Bounds on ground-state correlations in the spinless t–V model on the chain at n = 1/2

Spinless fermions move on an infinite one-dimensional lattice. The bonds are j–(j+1). Each site has two bonds.

  H = Σ_bonds [−t T_ij + V q_i q_j],

with T_ij = c†_i c_j + h.c. and q_i = n_i − ½. Here t = 1 and V = −0.5. There are n = 1/2 fermions per site, and e is the ground-state energy per site. What can be proved about ⟨q_0 q_1⟩ and ⟨T_01⟩ and about other local means, in any ground state averaged over the translations and point symmetries of H?

Bounds and proved ranges are rounded outwards (lower ends down, upper ends up). Percentages and ratios come from the printed numbers.

Averaging also over the particle–hole symmetry changes none of the means bounded here. The state's expectation values (moments) have the given density, and obey four more kinds of constraint. Minimizing and maximizing a mean over all symmetric moments that do so is a semidefinite program, whose dual certifies the range.

Positivity: ⟨O†O⟩ ≥ 0 for every O on one bond, and for all linear combinations of the following. Operators are taken from windows: those of radius 0 to 15, counted in bonds, around the sites 0 1 2 3 4 5 6 7 hold 8, 10, 12, 14, …, 36 and 38 sites. The largest supplies c_i. That of radius 6 supplies n_i; c†_i c_j; c_i c_j; q_i c_j; c†_i c_j c_k; q_i c_l. Here a pair i, j is a bond; a triple i, j, k is any three connected sites; l is two bonds from i. Adjoints are included. Positivity is also imposed for all O on the sites 0 1 2 3 4 5 6. These involve 689 moments and give e ≥ −0.59082.

Energy: a ground state lies below every trial state. Uncorrelated sites, filled at random, have energy 0. A Hartree–Fock state with about equal densities on all sites gives e ≤ −0.58595. Matrix-product states of bond dimension 16 and 40 give e ≤ −0.58916 and −0.58923. So the moments' energy is held below −0.58923.

Stationarity: ⟨[H, O]⟩ = 0 for every number-conserving O. A search among O of low degree gave four independent equations with no new moments, raising the bound to −0.59077.

Stability: the state is a ground state of H − μN for some chemical potential μ, so ⟨O†[H − μN, O]⟩ ≥ 0. This is imposed for linear combinations of one-site operators from the window of radius 6. Particle–hole symmetry allows μ = 0, so they may add or remove particles. For Hermitian O it is the sum rule ⟨[O, [H, O]]⟩ ≥ 0:
  O = q_0 gives 2⟨T_01⟩ ≥ 0.

The table has the proved ranges as constraints are added, and then as some are weakened again.
constraints | ⟨q_0 q_1⟩ | ⟨T_01⟩ | seconds
single bonds and energy | −0.2500 to −0.0594 | 0.6189 to 1.0000 | <0.1
positivity and energy | −0.0953 to −0.0769 | 0.6276 to 0.6369 | 7
+ stationarity | −0.0907 to −0.0844 | 0.6314 to 0.6346 | 6
+ stability | −0.0907 to −0.0844 | 0.6314 to 0.6346 | 5
no energy ceiling | −0.0939 to −0.0692 | 0.6065 to 0.6346 | 6
no energy ceiling and no stability | −0.1586 to 0.2500 | −0.6350 to 0.6346 | 4
For ⟨q_0 q_1⟩, stationarity narrows the range by 66%. With no ceiling it is 3.9 times as wide, and there stability cuts 94% of the range. For ⟨T_01⟩, stationarity narrows the range by 66%. With no ceiling it is 8.8 times as wide, and there stability cuts 98% of the range.

With all constraints, the proved ranges are these, beside uncertified values.
mean | bonds apart | proved range | best trial state | mean field
⟨T_01⟩ | 1 | 0.6314 to 0.6346 | 0.6332 | 0.6366
⟨T_03⟩ | 3 | −0.213 to −0.201 | −0.207 | −0.212
⟨q_0 q_1⟩ | 1 | −0.0907 to −0.0844 | −0.0879 | −0.1013
⟨q_0 q_2⟩ | 2 | −0.0133 to −0.0090 | −0.0114 | 0.0000
⟨q_0 q_3⟩ | 3 | −0.0129 to −0.0047 | −0.0091 | −0.0113
⟨q_0 q_4⟩ | 4 | −0.0073 to 0.0015 | −0.0027 | 0.0000

The ranges exclude the mean-field value of ⟨T_01⟩, ⟨q_0 q_1⟩ and ⟨q_0 q_2⟩. The energy itself is known to 0.26% of the 0.58923 gained over the uncorrelated sites: −0.59077 ≤ e ≤ −0.58923.